Euler–Rayleigh sums for a confined well in three dimensions

(a) A particle in three dimensions is kept in r < 1, with ∂ψ/∂n = −ψ at r = 1. It has H = p² − λv, with ħ = 1 and v = 3 − r². Enclose the coupling λ₁ above which it has a negative level with angular momentum ℓ = 1. Also bound the next such coupling λ₂ with the same symmetry.
(b) As in (a), with ℓ = 3.

Bounds are rounded outwards (lower ones down, upper ones up). Gaps and percentages come from the rounded numbers as printed.

(a) Writing ψ = rYf(r), with Y a spherical harmonic, makes f a radial function in 5 dimensions, with ∇²f = f″ + 4f′/r and weight r⁴. The wall sets f′(1) = −2f(1). The regular solution of −∇²f = λvf is Σ(−λ)ᵏfₖ, with f₀ = 1, and each rⁿ in vfₖ puts rⁿ⁺²/((n + 2)(n + 5)) into fₖ₊₁. With cₖ = fₖ(1) + fₖ′(1)/2, Σ(−λ)ᵏcₖ is entire of order ½ and equals Π(1 − λ/λⱼ). Newton's identities give sₖ = Σλⱼ⁻ᵏ, and sₖ^(−1/k) < λ₁ < sₖ₋₁/sₖ.

Order 1:
  f₁ = 3r²/10 − r⁴/28
  c₁ = 3/5 − 3/28 = 69/140
  s₁ = c₁ = 69/140
so λ₁ ≥ 2.02.

Order 2:
  f₂ = 9r⁴/280 − 19r⁶/2520 + r⁸/2464
  c₂ = 27/280 − 19/630 + 5/2464 = 7573/110880
  s₂ = c₁s₁ − 2c₂ = 4761/19600 − 7573/55440 = 51571/485100
so λ₁ ≥ 3.066 and λ₁ ≤ 4.637.

Order 3:
  f₃ = r⁶/560 − 23r⁸/36960 + 971r¹⁰/14414400 − r¹²/443520
  c₃ = 1/140 − 23/7392 + 971/2402400 − 1/63360 = 127417/28828800
  s₃ = c₁s₂ − c₂s₁ + 3c₃ = 1186133/22638000 − 174179/5174400 + 127417/9609600 = 2353861/73573500
so λ₁ ≥ 3.15 and λ₁ ≤ 3.323.

So 3.150 ≤ λ₁ ≤ 3.323, a gap of 5.5% of λ₁ itself. Numerically (uncertified) λ₁ ≈ 3.1623. On the same scale the lower bounds 2.020, 3.066 and 3.150 miss it by 36%, 3.0% and 0.39%, and the upper bounds 4.637 and 3.323 by 47% and 5.1%.

Removing the first term from s₂, which works best, gives λ₂ ≥ (51571/485100 − 1/3.323²)^(−1/2) ≥ 7.9, against about 14.4 (uncertified).

(b) Writing ψ = r³Yf(r), with Y a spherical harmonic, makes f a radial function in 9 dimensions, with ∇²f = f″ + 8f′/r and weight r⁸. The wall sets f′(1) = −4f(1). The regular solution of −∇²f = λvf is Σ(−λ)ᵏfₖ, with f₀ = 1, and each rⁿ in vfₖ puts rⁿ⁺²/((n + 2)(n + 9)) into fₖ₊₁. With cₖ = fₖ(1) + fₖ′(1)/4, Σ(−λ)ᵏcₖ is entire of order ½ and equals Π(1 − λ/λⱼ).

Order 1:
  f₁ = r²/6 − r⁴/44
  c₁ = 1/4 − 1/22 = 9/44
  s₁ = c₁ = 9/44
so λ₁ ≥ 4.88.

Order 2:
  f₂ = r⁴/88 − 31r⁶/10296 + r⁸/5280
  c₂ = 1/44 − 155/20592 + 1/1760 = 3247/205920
  s₂ = c₁s₁ − 2c₂ = 81/1936 − 3247/102960 = 2917/283140
so λ₁ ≥ 9.85 and λ₁ ≤ 19.86.

Order 3:
  f₃ = r⁶/2288 − 7r⁸/41184 + 67r¹⁰/3182400 − r¹²/1203840
  c₃ = 5/4576 − 7/13728 + 469/6364800 − 1/300960 = 868801/1330243200
  s₃ = c₁s₂ − c₂s₁ + 3c₃ = 2917/1384240 − 3247/1006720 + 868801/443414400 = 1410593/1676660700
so λ₁ ≥ 10.59 and λ₁ ≤ 12.25.

So 10.59 ≤ λ₁ ≤ 12.25, a gap of 15% of λ₁ itself. Numerically (uncertified) λ₁ ≈ 10.791. On the same scale the lower bounds 4.88, 9.85 and 10.59 miss it by 55%, 8.7% and 1.9%, and the upper bounds 19.86 and 12.25 by 84% and 14%.

Removing the first term from s₂, which works best, gives λ₂ ≥ (2917/283140 − 1/12.25²)^(−1/2) ≥ 16.5, against about 29.9 (uncertified).